A particle in a wavy disc with the harmonics 1 and 4

A hard wall follows (1.5ρ cos t, ρ sin t), with ρ = 1 + 0.2 cos t − 0.05 cos 4t. Bound the lowest eigenvalue λ of the continuum −∇² inside.

Bounds, including those on the sums u and v, are rounded outwards (lower ones down, upper ones up). Percentages come from the printed bounds.

The area is 1.531875π, so Faber–Krahn gives λ ≥ 3.775. In polar coordinates, these two sums solve −∇²ψ = k²ψ exactly, for k = 1.99 and 2.05:

u = J₀(1.99r) + 0.43 J₁(1.99r) cos θ + 0.74 J₂(1.99r) cos 2θ + 0.2 J₃(1.99r) cos 3θ − 0.61 J₄(1.99r) cos 4θ
v = J₀(2.05r) + 0.51 J₁(2.05r) cos θ + 0.71 J₂(2.05r) cos 2θ + 0.26 J₃(2.05r) cos 3θ − 0.49 J₄(2.05r) cos 4θ

Along the part of the wall that symmetry doesn't repeat, with each term rounded to three decimals and left out if that gives zero:

t | r, θ | u on the wall | v on the wall
0° | 1.725, 0.0° | −0.370 + 0.071 + 0.345 + 0.076 − 0.118 = 0.004 | −0.385 + 0.062 + 0.322 + 0.102 − 0.103 = −0.002
15° | 1.719, 10.1° | −0.368 + 0.072 + 0.325 + 0.065 − 0.089 = 0.005 | −0.383 + 0.064 + 0.303 + 0.087 − 0.078 = −0.007
30° | 1.668, 21.1° | −0.348 + 0.085 + 0.262 + 0.033 − 0.011 = 0.021 | −0.368 + 0.082 + 0.246 + 0.044 − 0.009 = −0.005
45° | 1.519, 33.7° | −0.268 + 0.118 + 0.138 − 0.012 + 0.058 = 0.034 | −0.296 + 0.125 + 0.133 − 0.016 + 0.051 = −0.003
60° | 1.289, 49.1° | −0.080 + 0.135 − 0.048 − 0.038 + 0.047 = 0.016 | −0.116 + 0.153 − 0.047 − 0.053 + 0.042 = −0.021
75° | 1.069, 68.1° | 0.151 + 0.091 − 0.203 − 0.027 − 0.001 = 0.011 | 0.115 + 0.106 − 0.202 − 0.038 − 0.001 = −0.020
90° | 0.950, 90.0° | 0.287 − 0.242 − 0.017 = 0.028 | 0.254 − 0.242 − 0.015 = −0.003
105° | 0.961, 111.9° | 0.274 − 0.093 − 0.178 + 0.021 − 0.001 = 0.023 | 0.241 − 0.110 − 0.177 + 0.029 − 0.001 = −0.018
120° | 1.060, 130.9° | 0.162 − 0.160 − 0.040 + 0.025 + 0.024 = 0.011 | 0.126 − 0.187 − 0.040 + 0.034 + 0.021 = −0.046
135° | 1.158, 146.3° | 0.053 − 0.193 + 0.118 + 0.007 + 0.024 = 0.009 | 0.016 − 0.223 + 0.117 + 0.010 + 0.021 = −0.059
150° | 1.186, 158.9° | 0.024 − 0.212 + 0.233 − 0.017 − 0.004 = 0.024 | −0.013 − 0.244 + 0.230 − 0.024 − 0.003 = −0.054
165° | 1.151, 169.9° | 0.061 − 0.229 + 0.286 − 0.031 − 0.025 = 0.062 | 0.024 − 0.265 + 0.283 − 0.043 − 0.023 = −0.024
180° | 1.125, 180.0° | 0.089 − 0.237 + 0.298 − 0.034 − 0.031 = 0.085 | 0.052 − 0.275 + 0.295 − 0.047 − 0.027 = −0.002

A fine grid with a bound on the second derivative proves u ≥ 0.0032 and v ≤ −0.0013 on the whole wall. As v(0) = 1, a nodal domain of v lies inside, so λ ≤ 2.05² = 4.2025. If u were negative somewhere inside, that nodal domain would have the level 1.99², and so by Faber–Krahn an area of at least 1.460π. For r ≤ 0.3, |Jₘ(x)| ≤ (x/2)ᵐ/m! gives u ≥ J₀(0.597) − 0.163 > 0. The remaining area 1.441875π is too small. So u is positive, and by Barta λ ≥ 1.99² = 3.9601. Linear programs for the coefficients, which must leave a margin for the gaps in the grid, give:

highest order | lower | upper | gap/upper | time
0 | 1.94 | 6.55 | 70% | 0.1 s
1 | 2.67 | 6.41 | 58% | 0.2 s
2 | 3.84 | 4.41 | 13% | 0.3 s
4 | 4.00 | 4.19 | 4.5% | 0.5 s
7 | 4.071 | 4.110 | 0.95% | 0.7 s
11 | 4.0865 | 4.0958 | 0.23% | 0.7 s
17 | 4.0885 | 4.0939 | 0.13% | 1.1 s

The best lower bound, 4.0885, beats Faber–Krahn by 8.3%.